Relaxation of a shock in a biased exclusion process with up to 3 particles a site

A particle hops from a site with a to a neighbour with b at rate u(a)v(b) times 9/10 to the right and 1/10 to the left, where u(1…3) = 1, 1, 1 and v(0…2) = 1, 1, 1. Detailed balance makes minus the generator similar to a symmetric H = Σhᵢ on the infinite chain. Bound Δ, the infimum of its positive spectrum over finite changes to the empty chain, the full chain and the kink that is empty on the left and full on the right.

All bounds are rounded outwards (lower ones down, upper ones up). The percentage width comes from the printed bounds, as does the percentage after “at least”, which is rounded down.

By occupations, minus the generator has these nonzero blocks on one bond:
01 10 (and 1 more with this spectrum): [[1,−1], [−9,9]]/10, eigenvalues 0, 1
02 11 20 (and 1 more with this spectrum): [[1,−1,0], [−9,10,−1], [0,−9,9]]/10, eigenvalues 0, 7/10, 13/10
03 12 21 30: [[1,−1,0,0], [−9,10,−1,0], [0,−9,10,−1], [0,0,−9,9]]/10, characteristic polynomial x(x − 1)(50x² − 100x + 41), eigenvalues 0, (10 − 3√2)/10, 1, (10 + 3√2)/10
The largest eigenvalue of any block is at most 3/2. The slowest blocks on two bonds are
001 010 100 (and 1 more with this spectrum): [[1,−1,0], [−9,10,−1], [0,−9,9]]/10, eigenvalues 0, 7/10, 13/10
002 011 020 101 110 200 (and 1 more with this spectrum): [[1,−1,0,0,0,0], [−9,11,−1,−1,0,0], [0,−9,10,0,−1,0], [0,−9,0,10,−1,0], [0,0,−9,−9,19,−1], [0,0,0,0,−9,9]]/10, characteristic polynomial x(x − 1)(50x² − 100x + 41)(50x² − 150x + 91), eigenvalues 0, (10 − 3√2)/10, (15 − √43)/10, 1, (10 + 3√2)/10, …
3 particles (and 1 more with this spectrum): characteristic polynomial x(100x² − 170x + 61)(100x² − 230x + 121)(100x² − 300x + 191)(100x³ − 500x² + 755x − 328), eigenvalues 0, (17 − 3√5)/20, 0.755, (23 − 3√5)/20, (15 − √34)/10, …
4 particles (and 1 more with this spectrum): eigenvalues 0, 0.629, 0.765, 0.865, 0.895, …

Upper bounds. A lone particle or hole has the band w(1 − (3/5)cos k), with w = 1, so Δ ≤ 2/5. A kink's sector has exactly one zero mode, so by min–max the second level of any truncation is at least Δ. The configurations …0033…, …001233…, …0010233…, …002133…, …0013233… give [[1,−1,0,0,0], [−9,12,−1,−1,−1], [0,−9,12,0,0], [0,−9,0,12,0], [0,−9,0,0,12]]/10, whose lowest level is about 0.00691 and whose second is at most 0.746. A droplet, a few particles in the empty chain or holes in the full one, has no zero mode, so its first level counts. It is taken up to translation, at k = 0. Keeping more and more configurations, and leaving out sectors that repeat a last bound:
sector of | configurations kept | Δ ≤ | seconds, including any abandoned larger truncations
…0033… | 5, 22, 198 | 0.746, 0.452, 0.3912 | 0.6
…00133… | 7, 27, 232 | 0.765, 0.533, 0.438 | 0.8
…00200… | 3, 5, 9, 15, 31 | 0.663, 0.643, 0.641, 0.641, 0.641 | 0.05
…00300… | 6, 15, 45, 120, 496 | 0.757, 0.744, 0.743, 0.743, 0.743 | 1
…003100… | 10, 31, 122, 441 | 0.919, 0.817, 0.815, 0.815 | 1

Lower bounds. Let εₘ be the least nonzero level of m consecutive terms with open ends. Terms more than 1 apart commute, so their products are ≥ 0, and ‖h‖ ≤ 3/2. Squaring the block and adding its translates, as Knabe did, then gives Δ ≥ (mεₘ − 3/2)/(m − 1). Gosset and Mozgunov's weights j(m + 1 − j) on the terms give (35/32)(ε₅ − 3/14) at m = 5. More flexibly, a semidefinite program makes Σᵢⱼhᵢhⱼ/(m − |i − j|) − γΣhᵢ/m + Y⊗1 − 1⊗Y ≥ 0 on the block, where Y acts on the excited states of m − 1 terms, within each class of strings that they connect. Over all translates Y cancels and only distant products are missing, so H² ≥ γH and Δ ≥ γ.
m | largest matrix | εₘ ≥ | particles in it | Knabe | Gosset–Mozgunov | unknowns in Y | γ | seconds
2 | 12 | 0.5145 | 3 | none | none | 14 | 0.375 | 0.04
3 | 44 | 0.4621 | 6 | none | 0.0168 | 258 | 0.3853 | 0.2
4 | 155 | 0.4384 | 6 | 0.0845 | 0.164 | 3918 | 0.3862 | 17
5 | 580 | 0.4198 | 9 | 0.149 | 0.224 | – | not run | 1

What mattered at m = 3. Each version of that inequality is limited by a worst block state (uncertified), whose products at distance 0, 1, … add up to about the best γ, in units of its energy. With Y = 0 it has 19, 62, 19% of its energy on successive terms, whereas Y forces equal shares.
version | % of its energy in the leading parts of h, by particles n on the bond | products by distance | γ
Y = 0 | n = 3: 60, n = 1: 16, n = 5: 16, n = 2: 4, the rest: 4 | 0.796, −0.480, 0.004 | 0.319
no products beyond distance 1 | n = 3: 32, n = 1: 31, n = 5: 31, n = 2: 3, the rest: 3 | 0.881, −0.502 | 0.378
full | n = 1: 32, n = 5: 32, n = 3: 30, n = 2: 3, the rest: 3 | 0.888, −0.505, 0.002 | 0.3853

So 0.3862 ≤ Δ ≤ 0.3912, a width of 1.3% of the upper bound. The sector of …0033… therefore has a level at least 2.2% below the lone particle's and hole's bands.